Proving the ground-state spin of a 2×3 ladder as the repulsion varies

The six sites have one orbital each, and the seven bonds are 1–2–3, 4–5–6, 1–4, 2–5 and 3–6. The Hamiltonian is H = −t Σ hᵢⱼ + U Σ nᵢ↑nᵢ↓ + V Σ (nᵢ − 1)(nⱼ − 1), where hᵢⱼ = Σσ (c†ᵢσ cⱼσ + h.c.) hops along a bond. Here t = 1 and V = 2 on the bonds, so energies are in units of t.

E(S) is the finite model's lowest energy with four electrons and total spin S. Which spin is lowest at each point of 0.5 ≤ U ≤ 4?

Lower bounds are rounded down, intervals where the spin is proved are rounded inwards, and those that contain a crossing outwards. Percentages come from the printed intervals.

The one-electron levels are ±2.414, ±1 and ±0.414, so four free electrons close a shell below a gap of 0.586. Values on a grid prove nothing in between, but each E is a minimum of functions linear in U, and so is concave. It therefore lies above the chord through any two lower bounds, between their points, and below the straight line ⟨H(U)⟩ of any one trial state, whose slope is that state's number of doubly occupied sites. The lower bounds below come from verified Cholesky factorizations (the numbers of multiplets are 105 for S = 0 and 105 for S = 1; 0.2 s in all), and the lines from the lowest state at each point, rounded upwards.

U | E(0) ≥ | line above E(0) | E(1) ≥ | line above E(1) | other spins ≥
0.5 | −7.7521 | −8.2201 + 0.9364U | −7.6955 | −8.0897 + 0.7886U | −3.0612
1 | −7.3274 | −8.125 + 0.7978U | −7.3089 | −8.0658 + 0.757U | −3.0612
1.5 | −6.9431 | −8.0563 + 0.7422U | −6.9394 | −8.02 + 0.7205U | −3.0612
1.7 | −6.7967 | −8.0245 + 0.7224U | −6.7969 | −7.9944 + 0.7045U | −3.0612
1.8 | −6.7249 | −8.0072 + 0.7125U | −6.7268 | −7.9799 + 0.6963U | −3.0612
2 | −6.5844 | −7.9692 + 0.6925U | −6.5893 | −7.9472 + 0.6791U | −3.0612
2.5 | −6.2510 | −7.8531 + 0.6409U | −6.2612 | −7.843 + 0.6328U | −3.0612
3 | −5.9440 | −7.7038 + 0.5867U | −5.9572 | −7.7045 + 0.5825U | −3.0612
3.5 | −5.6647 | −7.5219 + 0.5307U | −5.6791 | −7.5321 + 0.5295U | −3.0612
4 | −5.4134 | −7.3119 + 0.4747U | −5.4279 | −7.3292 + 0.4754U | −3.0612

The lines above E(1) from U = 3.5 and 4 meet at U ≈ 3.7505, at a height of −5.5462. The nearest rival chord, under E(0), is at −5.5388 there and clears both ends too, so S = 1 on that whole interval. Between U = 1.5 and 1.7, the chord under E(1) minus the line −8.0563 + 0.7422U above E(0) goes from 0.0036 to −0.00234, which gives S = 0 from 1.5 up to 1.621. The points were chosen one at a time, each near the middle of a long stretch that was still open. Using every interval's chords and the lines from its two ends, they decide this much:

point added | proved | share of the range left open
0.5 and 4 | S = 0 on (0.5, 0.69); S = 1 on (3.93, 4) | 93%
2 | S = 0 on (0.5, 0.78); S = 1 on (1.96, 2.04) and (3.88, 4) | 86%
3 | S = 0 on (0.5, 0.78); S = 1 on (1.96, 2.11), (2.78, 3.25) and (3.75, 4) | 67%
1.5 | S = 0 on (0.5, 0.81) and (1.25, 1.58); S = 1 on (1.88, 2.11), (2.78, 3.25) and (3.75, 4) | 55%
2.5 | S = 0 on (0.5, 0.81) and (1.25, 1.58); S = 1 on (1.88, 3.25) and (3.75, 4) | 35%
3.5 | S = 0 on (0.5, 0.81) and (1.25, 1.58); S = 1 on (1.88, 4) | 21%
1 | S = 0 on (0.5, 1.58); S = 1 on (1.88, 4) | 8.6%
1.8 | S = 0 on (0.5, 1.6); S = 1 on (1.75, 4) | 4.3%
1.7 | S = 0 on (0.5, 1.65); S = 1 on (1.7, 4) | 1.4%

The singlet and the triplet cross somewhere in 1.65 ≤ U ≤ 1.70. At U = 1.7 their lines' slopes are 0.7224 and 0.7045, so raising U favours the triplet.